Josephson array at offset charge 1/2 on the hyperkagome lattice: moment bootstrap

On the infinite hyperkagome lattice (corner-sharing triangles in three dimensions), each site has a phase θ and an integer charge n = −i∂/∂θ. A site has 4 neighbours. With ν = n − 1/2 and θ_ij = θ_i − θ_j,
H = ½ Σ ν_i² + (1/8) Σ_⟨ij⟩ ν_i ν_j − 0.1 Σ_⟨ij⟩ cos θ_ij.
Bound the ground-state energy per site, e.

Bounds and proved ranges are rounded outwards (lower ends down, upper ends up). Gaps come from the rounded bounds.

A first lower bound is an uncertainty relation. Let C + iS = 0.1 Σ_j exp i(θ − θ_j) around a site, so that C² + S² ≤ 0.16. For A = ν − i(5/4)S, A†A ≥ 0 reads ν² ≥ (5/4)C − (25/16)S². Using 2ν_i ν_j ≥ −ν_i² − ν_j², a site's energy is at least ¼ν² − ½C ≥ (25/64)C² − (3/16)C − 1/16, so e ≥ −0.085. Using instead ν² ≥ 1/4 and C ≤ 0.4 gives −0.1375.

Trial states give the upper bounds 0.0643 from a mean-field product with ⟨n⟩ = 0.50 and |⟨exp iθ⟩| = 0.60; 0.0542 from a product of clusters of 3 sites.

The bootstrap works with the moments of a large periodic lattice's ground state, which stays a ground state when averaged over the space group, complex conjugation, the global phase and (θ, ν) → (−θ, −ν). Let 1 be a neighbour of site 0, and average over the choices. Products are Weyl-ordered. Then
e = ½⟨ν²⟩ + ¼⟨ν₀ν₁⟩ − 0.2⟨cos(θ₀ − θ₁)⟩.
Minimizing this under constraints that the ground state obeys gives a lower bound. For any operators O, the matrix ⟨O†O′⟩ is positive (positivity), and ⟨[H, O]⟩ = 0 (stationarity). As no O can lower the energy, the matrix G(O, O′) = ½⟨O†[H, O′] + O′†[H, O]⟩ is positive too (stability). For example,
G(ν, ν) = 0.2⟨cos(θ₀ − θ₁)⟩
G(exp(iθ), exp(iθ)) = 1/2

The first rung is positivity for the operators 1, ν₀, and ν_j and exp ±iθ_0j for the 4 neighbours j of site 0. Later rungs add stationarity and stability, which grow with the moments in use, and these groups of operators (not counting any that the first rung has):
phases (29 operators): exp iθ within three steps
far (28 operators): ν and exp iθ_ij on bonds with an end within one step
two-step (28 operators): exp iθ_ik for two-step paths ijk that contain site 0
doubles (44 operators): exp 2iθ_ij on bonds at site 0, and exp ±i(θ_ji + θ_jk) for paths ijk that contain site 0
kicks (26 operators): exp iθ_i times 1, ν_i, ν_j or exp iθ_ij on the same bonds
currents (16 operators): ν_i exp ±iθ_ij there
integers: ⟨O†N(N − 1)O′⟩ is positive for phase factors O, as N = n₀ or n₀ + n_j is a whole number
Each dual certificate is checked in interval arithmetic. Its residual is controlled by a priori bounds from ⟨ν²⟩ ≤ 1.6, which holds because e is at most the energy of n = 0.

Each row keeps the earlier constraints. Where there was a choice, the first column shows the gap that each candidate would leave, and the best was taken. Gaps to 0.0542 are relative to the best trial state's gain over the state n = 0, which is 3/16 − 0.0542 = 0.1333.
gap if added | added | moments | largest matrix | e ≥ | gap | seconds (other candidates excluded)
– | first rung | 11 | 14 | −0.0413 | 72% | 0.01
phases 72%, far 68%, two-step 66%, doubles 60%, kicks 57%, currents 57%, integers 49%, stationarity 72%, stability 72% | integers | 54 | 14 | −0.0114 | 49% | 0.02
phases 49%, far 45%, two-step 44%, doubles 39%, kicks 31%, currents 29%, stationarity 49%, stability 49% | currents | 61 | 30 | 0.0153 | 29% | 0.03
phases 28%, far 22%, two-step 23%, doubles 26%, kicks 28%, stationarity 29%, stability 29% | far | 136 | 58 | 0.0253 | 22% | 0.07
phases 22%, two-step 21%, doubles 21%, kicks 22%, stationarity 22%, stability 22% | doubles | 281 | 102 | 0.0266 | 21% | 0.3
phases 20%, two-step 20%, kicks 20%, stationarity 21%, stability 21% | two-step | 461 | 126 | 0.0279 | 20% | 0.5
phases 20%, kicks 20%, stationarity 20%, stability 20% | stationarity | 461 | 126 | 0.0282 | 20% | 0.5
phases 20%, kicks 20%, stability 20% | stability | 1145 | 126 | 0.0282 | 20% | 4
phases 20%, kicks 20% | phases | 1167 | 126 | 0.0282 | 20% | 4
– | kicks | 1530 | 126 | 0.0283 | 19% | 6
The last rung has 85 stationarity equations. Its gap is 52% without integers, 24% without currents, 21% without far, 20% without doubles, 20% without two-step, 20% without stationarity, 20% without stability, 20% without phases and 20% without kicks.

Some optimal moments of the first and last rungs follow. They are uncertified, and quantities at an optimum use their unrounded values. Extremizing a moment on the last rung, with the energy held below the best trial state's, proves a range for it. A dash marks a first-rung moment that isn't in e, or a range that wasn't calculated.
moment | first rung | last rung | proved range
⟨ν²⟩ | 0.08 | 0.27 | 0.24 to 0.37
⟨cos(θ₀ − θ₁)⟩ | 0.38 | 0.44 | 0.21 to 0.52
⟨ν₀ν₁⟩ | −0.02 | −0.08 | −0.13 to 0.01
⟨cos(2θ₀ − 2θ₁)⟩ | – | 0.015 | –
In all, 0.0283 ≤ e ≤ 0.0542.

With integers, currents, far, doubles and two-step added, at other Josephson couplings:
factor | e ≥ | trial state's e | ⟨ν²⟩
1/4 | 0.083 | 0.100 | 0.249 to 0.297
1/2 | 0.067 | 0.088 | 0.249 to 0.328
2 | −0.068 | −0.032 | 0.25 to 0.54
4 | −0.303 | −0.255 | 0.28 to 0.80